Sharing out the kinetic energy in Li₂H₅¹⁰⁺ as a piece of the simple cubic lattice

Nuclei 1–7, of charges 1, 1, 1, 1, 1, 3, 3, are fixed at (0,0,0), (0,1,0), (1,0,0), (1,1,0), (1,1,1), (1,2,1) and (2,1,1), in units of 0.6. An electron in ℝ³, at distances r₁, …, r₇ from them, has H = −½Δ − 1/r₁ − … − 1/r₅ − 3/r₆ − 3/r₇ in atomic units. How well do fragments of fewer than 7 nuclei bound its ground energy E from below?

Bounds are rounded outwards (lower ones down, upper ones up). Gaps, and the percentages of them closed, come from the printed bounds.

The point group Cs makes the sites within {2,3} and {6,7} equivalent. The distances are
site | to 1 | to 2 | to 3 | to 4 | to 5 | to 6 | to 7
1 | 0 | 0.6 | 0.6 | 0.849 | 1.04 | 1.47 | 1.47
2 | 0.6 | 0 | 0.849 | 0.6 | 0.849 | 1.04 | 1.34
4 | 0.849 | 0.6 | 0.6 | 0 | 0.6 | 0.849 | 0.849
5 | 1.04 | 0.849 | 0.849 | 0.6 | 0 | 0.6 | 0.6
6 | 1.47 | 1.04 | 1.34 | 0.849 | 0.6 | 0 | 0.849

If H is an average of Hamiltonians with charges on fewer sites, E is at least the average of their ground energies, since H's ground state is a trial state for each of these fragments. If each fragment's weight is shared among its images under Cs, it's enough to match the total charges 1 on {1}, 2 on {2,3}, 1 on {4}, 1 on {5} and 6 on {6,7}. Single atoms do best with charge 11 each and the weights 1/11, 2/11, 1/11, 1/11 and 6/11, which gives E ≥ −60.5. For more sites, a search with linear programs picks weights, and charges in steps of 0.5. Beyond pairs it skips some sets of sites, favouring the most spread out. Pairs are certified in spheroidal coordinates, larger fragments by Birman–Schwinger.

With nearest-neighbour pairs:
−½Δ − 8.5/r₁ − 8.5/r₂ (sites 0.6 apart) ≥ −51.94, weight 2/17
−½Δ − 8.5/r₂ − 8.5/r₄ (sites 0.6 apart) ≥ −51.94, weight 2/17
−½Δ − 1/r₅ − 7.5/r₆ (sites 0.6 apart) ≥ −29.80, weight 4/17
−½Δ − 1/r₅ − 8/r₆ ≥ −33.68, weight 1/17
−½Δ − 1.5/r₅ − 8/r₆ ≥ −34.52, weight 8/17
The charges add up: (2/17)(8.5) = 1 on {1}; (2/17)(8.5) + (2/17)(8.5) = 2 on {2,3}; (2/17)(8.5) = 1 on {4}; (4/17)(1) + (1/17)(1) + (8/17)(1.5) = 1 on {5}; (4/17)(7.5) + (1/17)(8) + (8/17)(8) = 6 on {6,7}. So E ≥ −(2/17)(51.94) − (2/17)(51.94) − (4/17)(29.80) − (1/17)(33.68) − (8/17)(34.52) ≥ −37.46.

With all pairs:
−½Δ − 5.5/r₁ − 5.5/r₅ (sites 1.04 apart) ≥ −20.87, weight 2/11
−½Δ − 5.5/r₂ − 5.5/r₇ (sites 1.34 apart) ≥ −19.36, weight 4/11
−½Δ − 5.5/r₄ − 5.5/r₆ (sites 0.849 apart) ≥ −22.53, weight 2/11
−½Δ − 5.5/r₆ − 5.5/r₇ (sites 0.849 apart) ≥ −22.53, weight 3/11
The charges add up: (2/11)(5.5) = 1 on {1}; (4/11)(5.5) = 2 on {2,3}; (2/11)(5.5) = 1 on {4}; (2/11)(5.5) = 1 on {5}; (4/11)(5.5) + (2/11)(5.5) + (3/11)(11) = 6 on {6,7}. So E ≥ −(2/11)(20.87) − (4/11)(19.36) − (2/11)(22.53) − (3/11)(22.53) ≥ −21.08.

With triples:
−½Δ − 4/r₁ − 3.5/r₄ − 4/r₆ (sites 0.849, 1.47, 0.849 apart) ≥ −16.57, weight 1/120
−½Δ − 4/r₁ − 3.5/r₆ − 3.5/r₇ (sites 1.47, 1.47, 0.849 apart) ≥ −14.09, weight 29/120
−½Δ − 4/r₂ − 3/r₅ − 3.5/r₇ (sites 0.849, 1.34, 0.6 apart) ≥ −15.92, weight 1/3
−½Δ − 4/r₂ − 3.5/r₆ − 3.5/r₇ (sites 1.04, 1.34, 0.849 apart) ≥ −15.19, weight 1/6
−½Δ − 3.5/r₄ − 3.5/r₆ − 3.5/r₇ (sites 0.849, 0.849, 0.849 apart) ≥ −16.34, weight 7/120
−½Δ − 4/r₄ − 4/r₆ − 4/r₇ ≥ −19.55, weight 23/120
The charges add up: (1/120)(4) + (29/120)(4) = 1 on {1}; (1/3)(4) + (1/6)(4) = 2 on {2,3}; (1/120)(3.5) + (7/120)(3.5) + (23/120)(4) = 1 on {4}; (1/3)(3) = 1 on {5}; (1/120)(4) + (29/120)(7) + (1/3)(3.5) + (1/6)(7) + (7/120)(7) + (23/120)(8) = 6 on {6,7}. So E ≥ −(1/120)(16.57) − (29/120)(14.09) − (1/3)(15.92) − (1/6)(15.19) − (7/120)(16.34) − (23/120)(19.55) ≥ −16.09.

With quadruples:
−½Δ − 2/r₁ − 2.5/r₅ − 2.5/r₆ − 2.5/r₇ (sites 1.04, 1.47, 1.47, 0.6, 0.6, 0.849 apart) ≥ −13.60, weight 7/30
−½Δ − 2.5/r₁ − 2/r₅ − 2.5/r₆ − 2.5/r₇ ≥ −12.71, weight 1/6
−½Δ − 3.5/r₁ − 2.5/r₅ − 3/r₆ − 3/r₇ ≥ −16.92, weight 1/30
−½Δ − 3/r₂ − 3/r₃ − 3.5/r₆ − 3.5/r₇ (sites 0.849, 1.04, 1.34, 1.34, 1.04, 0.849 apart) ≥ −16.88, weight 1/6
−½Δ − 2.5/r₂ − 2.5/r₄ − 3/r₆ − 3.5/r₇ (sites 0.6, 1.04, 1.34, 0.849, 0.849, 0.849 apart) ≥ −16.22, weight 1/3
−½Δ − 2.5/r₂ − 2.5/r₄ − 3.5/r₆ − 3.5/r₇ ≥ −17.25, weight 1/15
The charges add up: (7/30)(2) + (1/6)(2.5) + (1/30)(3.5) = 1 on {1}; (1/6)(6) + (1/3)(2.5) + (1/15)(2.5) = 2 on {2,3}; (1/3)(2.5) + (1/15)(2.5) = 1 on {4}; (7/30)(2.5) + (1/6)(2) + (1/30)(2.5) = 1 on {5}; (7/30)(5) + (1/6)(5) + (1/30)(6) + (1/6)(7) + (1/3)(6.5) + (1/15)(7) = 6 on {6,7}. So E ≥ −(7/30)(13.60) − (1/6)(12.71) − (1/30)(16.92) − (1/6)(16.88) − (1/3)(16.22) − (1/15)(17.25) ≥ −15.23.

All 7 nuclei together, with 9 Sturmian shells each, give −14.838 ≤ E ≤ −14.759 in 1.7 s. Gaps are measured from −14.759.
fragments | site sets tried | lower | gap/(−E) | previous gap closed | added time
atoms | 5 | −60.5 | 310% | – | –
nearest-neighbour pairs | 4 | −37.46 | 154% | 50% | 0.4 s
all pairs | 13 | −21.08 | 43% | 72% | 0.3 s
triples | 11 | −16.09 | 9.0% | 79% | 37 s
quadruples | 9 | −15.23 | 3.2% | 65% | 37 s

By weight, the chosen pairs are 1.06 apart, against 0.899 over all 21 pairs. Searching again without one pair and its equivalents takes −21.08 to −23.15 for {6,7}, −21.58 for {2,7}, −21.42 for {4,6} and −21.31 for {1,5}. The pair bound lets each fragment choose its own state, with these uncertified moments:
state | ⟨−½Δ⟩ | ⟨1/r⟩ at 1 | ⟨1/r⟩ at 2,3 | ⟨1/r⟩ at 4 | ⟨1/r⟩ at 5 | ⟨1/r⟩ at 6,7
{1,5}, charges 5.5, 5.5 | 13.7 | 3.14 | – | – | 3.14 | –
{2,7}, charges 5.5, 5.5 | 14.5 | – | 3.08 | – | – | 3.08
{4,6}, charges 5.5, 5.5 | 13.2 | – | – | 3.25 | – | 3.25
{6,7}, charges 5.5, 5.5 | 13.2 | – | – | – | – | 3.25
all 7 | 4.6 | 0.811 | 1.03 | 1.55 | 2.15 | 2.14
On average they pay 13.8 of kinetic energy for 34.9 of attraction, where the real state pays 4.6 for 19.4.